Is the CCSD density matrix that of any state? SNO⁻ with O–N–S at 150°, (6e, 6o)

The model geometry is Cs, with these bond lengths in Å: N–O 1.22; N–S 1.72. Angle: S–N–O 118°. From there the angle O–N–S is set to 150°. H is the Coulomb Hamiltonian of 6 electrons in the 6 natural orbitals of a ¹A′ CASSCF/cc-pVDZ solution, with 13 inner orbitals (11 a′, 2 a″) kept full. This finite model is defined by its integrals in double precision, and its lower bounds say nothing about the continuum.

Orbitals (Cs labels; main atomic weights):
1 (a′): σ(N–O); O 2p 49%, N 2p 39%
2 (a′): σ(N–S); N 2p 53%, S 3p 28%
3 (a″): π(N–O); O 2p 65%, N 2p 35%
4 (a″): π*(N–O); N 2p 57%, O 2p 33%
5 (a′): σ*(N–O, N–S); S 3p 30%, N 2s 24%, O 2p 18%
6 (a′): σ*(N–O, N–S); N 2p 43%, S 3p 20%, O 2p 16%

The determinant Φ with occupations |222000⟩ lies at −526.7175 hartree. E is H's lowest singlet eigenvalue, in millihartree (mEh) from there, and −E will be called the correlation energy. Which positivity conditions do the CCSD moments break, and does that take the CCSD energy below E?

Energy bounds are rounded outwards (lower ones down, upper ones up), and the Hartree–Fock, MP2, CCSD and CCSD(T) energies towards E. The bounds' gaps, and the percentages that follow, come from the printed numbers.

⟨H⟩ is linear in the one- and two-electron density matrices (the moments), so its minimum under conditions that every state obeys is a lower bound, here certified in interval arithmetic. The minimizing moments are called the optimum. With annihilators a, occupations n = a†a and their total N, ⟨B†B⟩ ≥ 0 for any linear combination B of monomials aa (D), a†a† (Q) or a†a (G). For aaa (T1) or a†aa (T2), the three-electron terms cancel in ⟨B†B + BB†⟩ ≥ 0. The moments are spin-invariant, and obey the sum rules ⟨X(N − 6)⟩ = ⟨XS_z⟩ = 0 for X = 1 or a†a.

Full CI (95 ¹A′ functions) gives a state Ψ with the leading weights |222000⟩ 0.935, |220200⟩ 0.026, |202020⟩ 0.0082, |121101⟩ 0.0068, |121110⟩ 0.0059, |112011⟩ 0.0041. Ψ proves E ≤ −115.983 and is numerically exact, so a lower bound's gap to that is its own slack. MP2, CCSD (iterated from the CISD amplitudes) and CCSD(T) are floating-point values for the same H, on the restricted Hartree–Fock solution that Φ relaxes to. Its HOMO–LUMO gap is 0.81 hartree. In mEh from Φ, it lies at −1.080, MP2 at −97.712, CCSD at −114.552 and CCSD(T) at −115.345.

The CCSD moments are symmetrized matrix elements between its left (Λ) and right states. They obey the sum rules and give its energy, but since the two states differ, squares need not be positive. Like the optima, they are uncertified. In this selection, n with no arrow counts both spins, and S is an orbital's spin.
rounded mean of | Ψ | CCSD | DQG+T1+T2 | DQG
n₁ | 1.971 | 1.972 | 1.970 | 1.970
n₂ | 1.966 | 1.967 | 1.966 | 1.960
n₃ | 1.929 | 1.932 | 1.928 | 1.920
n₄ | 0.072 | 0.068 | 0.072 | 0.080
n₅ | 0.039 | 0.038 | 0.040 | 0.043
n₆ | 0.023 | 0.023 | 0.024 | 0.027
a†₄↑a†₄↓a₃↓a₃↑ | −0.160 | −0.157 | −0.160 | −0.170
a†₅↑a†₅↓a₂↓a₂↑ | −0.092 | −0.091 | −0.092 | −0.104
a†₆↑a†₆↓a₁↓a₁↑ | −0.049 | −0.048 | −0.050 | −0.063
S₃·S₄ | −0.010 | −0.010 | −0.010 | −0.008
S₁·S₆ | −0.006 | −0.006 | −0.006 | −0.006

An eigenvalue is the least value of a condition's mean square over B with coefficients of norm 1. For the CCSD moments:
condition | eigenvalue | its operator B
D | −0.00014 | 0.83 a₄↓a₄↑ − 0.44 a₅↓a₅↑ − 0.30 a₆↓a₆↑ + 0.13 a₃↓a₃↑ + …
Q | −0.00015 | 0.80 a†₃↑a†₃↓ − 0.42 a†₂↑a†₂↓ − 0.35 a†₁↑a†₁↓ − 0.16 a†₁↑a†₂↓ + 0.16 a†₁↓a†₂↑ + …
G | −0.00015 | 0.53 a†₃↑a₄↑ − 0.53 a†₃↓a₄↓ − 0.37 a†₂↑a₅↑ + 0.37 a†₂↓a₅↓ − 0.18 a†₁↑a₆↑ + …
T1 | above −10⁻⁵ | –
T2 | −0.00027 | 0.51 n₄↑a₃↑ + 0.43 n₄↓a₃↑ + 0.25 a†₆↑a₄↑a₁↑ + 0.24 a†₅↑a₄↑a₁↑ − 0.22 a†₃↓a₄↓a₄↑ + …

CCSD violates D, for example on orbitals 3 [π(N–O)], 4 [π*(N–O)] and 5 [σ*(N–O, N–S)]. Take B₁ = a₃↓a₃↑, B₂ = a₄↓a₄↑ and B₃ = a₅↓a₅↑.
rounded mean of | Ψ | CCSD
B₁†B₁ = n₃↑n₃↓ | 0.95622 | 0.95803
B₂†B₂ = n₄↑n₄↓ | 0.02769 | 0.02601
B₃†B₃ = n₅↑n₅↓ | 0.01064 | 0.01015
B₁†B₂ = a†₃↑a†₃↓a₄↓a₄↑ | −0.16016 | −0.15697
B₁†B₃ = a†₃↑a†₃↓a₅↓a₅↑ | −0.01079 | −0.01090
B₂†B₃ = a†₄↑a†₄↓a₅↓a₅↑ | 0.00369 | 0.00371
For B = B₁ + 6B₂ − B₃, the last column gives ⟨B†B⟩ = 0.95803 + 36×0.02601 + 0.01015 − 12×0.15697 + 2×0.01090 − 12×0.00371 = −0.00182, against 0.01908 in Ψ.

CCSD violates Q, for example on orbitals 1 [σ(N–O)], 3 [π(N–O)] and 4 [π*(N–O)]. Take B₁ = a†₄↑a†₄↓, B₂ = a†₃↑a†₃↓ and B₃ = a†₁↑a†₁↓.
rounded mean of | Ψ | CCSD
B₁†B₁ = (1−n₄↑)(1−n₄↓) = 1 − n₄↑ − n₄↓ + n₄↑n₄↓ | 0.95604 | 0.95788
B₂†B₂ = (1−n₃↑)(1−n₃↓) = 1 − n₃↑ − n₃↓ + n₃↑n₃↓ | 0.02752 | 0.02586
B₃†B₃ = (1−n₁↑)(1−n₁↓) = 1 − n₁↑ − n₁↓ + n₁↑n₁↓ | 0.00559 | 0.00520
B₁†B₂ = a₄↓a₄↑a†₃↑a†₃↓ = a†₃↑a†₃↓a₄↓a₄↑ | −0.16016 | −0.15697
B₁†B₃ = a₄↓a₄↑a†₁↑a†₁↓ = a†₁↑a†₁↓a₄↓a₄↑ | −0.01053 | −0.01062
B₂†B₃ = a₃↓a₃↑a†₁↑a†₁↓ = a†₁↑a†₁↓a₃↓a₃↑ | 0.00277 | 0.00284
For B = B₁ + 6B₂ − B₃, the last column gives ⟨B†B⟩ = 0.95788 + 36×0.02586 + 0.00520 − 12×0.15697 + 2×0.01062 − 12×0.00284 = −0.00244, against 0.01825 in Ψ.

CCSD violates G, for example on orbitals 1 [σ(N–O)], 3 [π(N–O)], 4 [π*(N–O)] and 6 [σ*(N–O, N–S)]. Take B₁ = a†₄↑a₁↓, B₂ = a†₁↑a₄↓ and B₃ = a†₃↑a₆↓.
rounded mean of | Ψ | CCSD
B₁†B₁ = n₁↓(1−n₄↑) = n₁↓ − n₁↓n₄↑ | 0.95460 | 0.95612
B₂†B₂ = (1−n₁↑)n₄↓ = n₄↓ − n₁↑n₄↓ | 0.00493 | 0.00415
B₃†B₃ = (1−n₃↑)n₆↓ = n₆↓ − n₃↑n₆↓ | 0.00289 | 0.00232
B₁†B₂ = a†₁↓a₄↑a†₁↑a₄↓ = −a†₁↑a†₁↓a₄↓a₄↑ | 0.01053 | 0.01062
B₁†B₃ = a†₁↓a₄↑a†₃↑a₆↓ = a†₁↓a†₃↑a₆↓a₄↑ | 0.04726 | 0.04663
B₂†B₃ = a†₄↓a₁↑a†₃↑a₆↓ = −a†₃↑a†₄↓a₆↓a₁↑ | 0.00112 | 0.00114
For B = B₁ + 3B₂ − 20B₃, the last column gives ⟨B†B⟩ = 0.95612 + 9×0.00415 + 400×0.00232 + 6×0.01062 − 40×0.04663 − 120×0.00114 = −0.01681, against 0.19335 in Ψ.

The lower bounds L are:
conditions | L | gap over −E | seconds
DQ | −512.650 | 342% | 0.03
DQG | −122.742 | 5.8% | 0.04
DQG+T1 | −118.205 | 1.9% | 0.08
DQG+T1+T2 | −116.414 | 0.37% | 0.4
Each comes with an identity ⟨H⟩ − L = a sum of squares, which holds for any moments that obey the sum rules. Split by condition, the certificates found give, in mEh:
certificate | moments | D | Q | G | T1 | T2 | rounding | ⟨H⟩ − L
DQ | Ψ | 204.281 | 192.385 | – | – | – | 0.001 | 396.667
DQ | CCSD | 202.947 | 195.151 | – | – | – | 0.000 | 398.098
DQG | Ψ | 0.528 | 0.792 | 5.438 | – | – | 0.001 | 6.759
DQG | CCSD | 0.473 | 0.767 | 6.951 | – | – | −0.001 | 8.190
DQG+T1 | Ψ | 0.127 | 0.181 | 1.465 | 0.448 | – | 0.001 | 2.222
DQG+T1 | CCSD | −0.007 | 0.030 | 3.142 | 0.487 | – | 0.001 | 3.653
DQG+T1+T2 | Ψ | 0.002 | 0.003 | 0.237 | 0.005 | 0.182 | 0.002 | 0.431
DQG+T1+T2 | CCSD | 0.000 | 0.003 | 0.879 | 0.011 | 0.969 | 0.000 | 1.862

CCSD is at least 1.431 mEh above E (about 1.2% of −E), although no state has its moments. CCSD(T) is at least 0.638 mEh above E (about 0.55% of −E). MP2 is at least 18.271 mEh above E (about 16% of −E).